Building a superpotential for the attractive Hellmann potential, one function at a time

In the continuum in three dimensions, H = −½∇² + V(r) in atomic units, with V(r) = −(1 + 4e^(−2r))/r. Bound the lowest level E with ℓ = 3 and with ℓ = 6 by factorizing H. Errors are relative to the binding energy.

Bounds are rounded outwards (lower ones down, upper ones up). Errors come from the printed numbers, unless stated otherwise.

For ℓ = 3 and any φ(r), let A = d/dr − 4/r + φ. On reduced radial functions H = ½A†A + L, where L = V + ½(φ′ + 8φ/r − φ²), so E ≥ inf L (Barta), as A†A ≥ 0. If the solution of Au = 0 has a finite norm and energy, it gives the upper bound ⟨L⟩. Maximizing inf L is a convex problem. Of 27 candidate terms, each step adds the one that does best and can be rounded and proved in interval arithmetic, with near ties going to the shorter formula. A few of the others, picked by rank, are compared with it, using unrounded and uncertified optima. The tables give each step's bounds, L at a few radii, and the time to round and prove the lower bound. Errors are measured from the middle of the node count's interval.

1. Alone, 1/√r leaves an error of 14%. Using 1/(5 + r) instead would make it 2.1 times as large, and using 1/r instead would make it 2.2 times as large. With φ = 1/√r, L = 3.75/r^(3/2) − 1.5/r − 4e^(−2r)/r ≥ −0.0356, tightest at r ≈ 14. Here u = r⁴ exp(−2√r).
2. Adding 1/(5 + r) removes 95% of the error. That gain would be 99% as large with r/√(400 + r²), 92% with r e^(−0.0004r²) and under 1% with 1/r. With φ = 2.86/√r − 9.738/(5 + r), L = 10.725/r^(3/2) − 5.0898/r − 38.952/(r(5 + r)) + 27.85068/(√r (5 + r)) − 42.545322/(5 + r)² − 4e^(−2r)/r ≥ −0.03146, tightest at r ≈ 9.8 and 20. Here u = r⁴ (5 + r)^(9.738) exp(−5.72√r).
3. Adding a constant removes 78% of the error. That gain would be 93% as large with r e^(−0.2r), 53% with r/(25 + r²) and under 1% with 1/r. With φ = 0.63/√r − 2.14/(5 + r) + 0.19465, L = 2.3625/r^(3/2) − 0.41985/r − 0.1226295/√r − 0.01894431125 − 8.56/(r(5 + r)) + 1.3482/(√r (5 + r)) + 0.416551/(5 + r) − 1.2198/(5 + r)² − 4e^(−2r)/r ≥ −0.031296, tightest at r ≈ 10 and 20.
4. Adding r e^(−0.2r) removes 75% of the error. That gain would be 87% as large with e^(−0.1r). With φ = 0.7/√r − 2.68/(5 + r) + 0.1982 + 0.00703r e^(−0.2r), φ′ = −0.35/r^(3/2) + 2.68/(5 + r)² + 0.001406(5 − r)e^(−0.2r) and L ≥ −0.031262, tightest at r ≈ 17 and 27.

A validated node count gives −0.031250649 < E < −0.031250648.
step | lower | error | upper | error | L(6) | L(12) | L(17) | L(24) | L(40) | time
1 | −0.0356 | 14% | −0.0294 | 5.9% | 0.0052 | −0.0348 | −0.0347 | −0.0306 | −0.0227 | 9 ms
2 | −0.03146 | 0.67% | −0.031231 | 0.063% | −0.02672 | −0.03137 | −0.03141 | −0.03138 | −0.02964 | 40 ms
3 | −0.031296 | 0.15% | −0.03124991 | 0.0024% | −0.03011 | −0.031284 | −0.031289 | −0.031272 | −0.030856 | 50 ms
4 | −0.031262 | 0.036% | −0.03125053 | 0.00038% | −0.031036 | −0.031246 | −0.031262 | −0.031260 | −0.031201 | 90 ms

Refitting without one term multiplies the final unrounded error by 86 (1/√r), 21 (1/(5 + r)), 5.2 (a constant) and 4.1 (r e^(−0.2r)). At step 4 the dual optimum (uncertified), the lowest-energy distribution that these terms can't rule out, puts probabilities 0.103, 0.758 and 0.139 at r ≈ 7.73, 17.1 and 28.4. Its ⟨r⟩ ≈ 17.7 and ⟨V⟩ ≈ −0.0625 compare with the true 18.0 and −0.0625.

For ℓ = 6, L = V + ½(φ′ + 14φ/r − φ²).

1. Alone, 1/√r leaves an error of 7.6%. Using 1/(10 + r) instead would make it 1.7 times as large, and using 1/r instead would make it 2.1 times as large. With φ = 1/√r, L = 6.75/r^(3/2) − 1.5/r − 4e^(−2r)/r ≥ −0.01098, tightest at r ≈ 46. Here u = r⁷ exp(−2√r).
2. Adding r e^(−0.01r) removes 97% of the error. That gain would be 99% as large with r/(10000 + r²). With φ = 0.51/√r + 0.00234r e^(−0.01r), L = 3.4425/r^(3/2) − 1.13005/r + 0.01755e^(−0.01r) − 0.0011934√r e^(−0.01r) − 0.0000117r e^(−0.01r) − 0.0000027378r²e^(−0.02r) − 4e^(−2r)/r ≥ −0.010227, tightest at r ≈ 36 and 66. Here u = r⁷ exp(−1.02√r + 23.4e^(−0.01r) + 0.234r e^(−0.01r)).
3. Adding r/(10000 + r²) removes 72% of the error. That gain would be 94% as large with r/√(100 + r²). With φ = 0.4/√r + 0.0079r e^(−0.01r) − 38.33r/(10000 + r²), φ′ = −0.2/r^(3/2) + 0.000079(100 − r)e^(−0.01r) + 38.33(100 + r)(r − 100)/(10000 + r²)² and L ≥ −0.0102106, tightest at r ≈ 58.

A validated node count gives −0.010204082 < E < −0.010204081.
step | lower | error | upper | error | L(20) | L(39) | L(51) | L(66) | L(90) | time
1 | −0.01098 | 7.6% | −0.00985 | 3.5% | 0.00047 | −0.01075 | −0.01088 | −0.01014 | −0.00876 | 10 ms
2 | −0.010227 | 0.22% | −0.01020335 | 0.0072% | −0.00894 | −0.010223 | −0.010211 | −0.010227 | −0.010086 | 30 ms
3 | −0.0102106 | 0.064% | −0.00007 | 99% | −0.009976 | −0.0102060 | −0.0102092 | −0.0102084 | −0.0101301 | 70 ms

At step 3 the dual optimum (uncertified), the lowest-energy distribution that these terms can't rule out, puts probabilities 0.175 and 0.825 at r ≈ 30.4 and 56.4. Its ⟨r⟩ ≈ 51.9 and ⟨V⟩ ≈ −0.0204 compare with the true 52.5 and −0.0204.

These factorizations alone put the excitation energy between 0.021039 and 0.021059.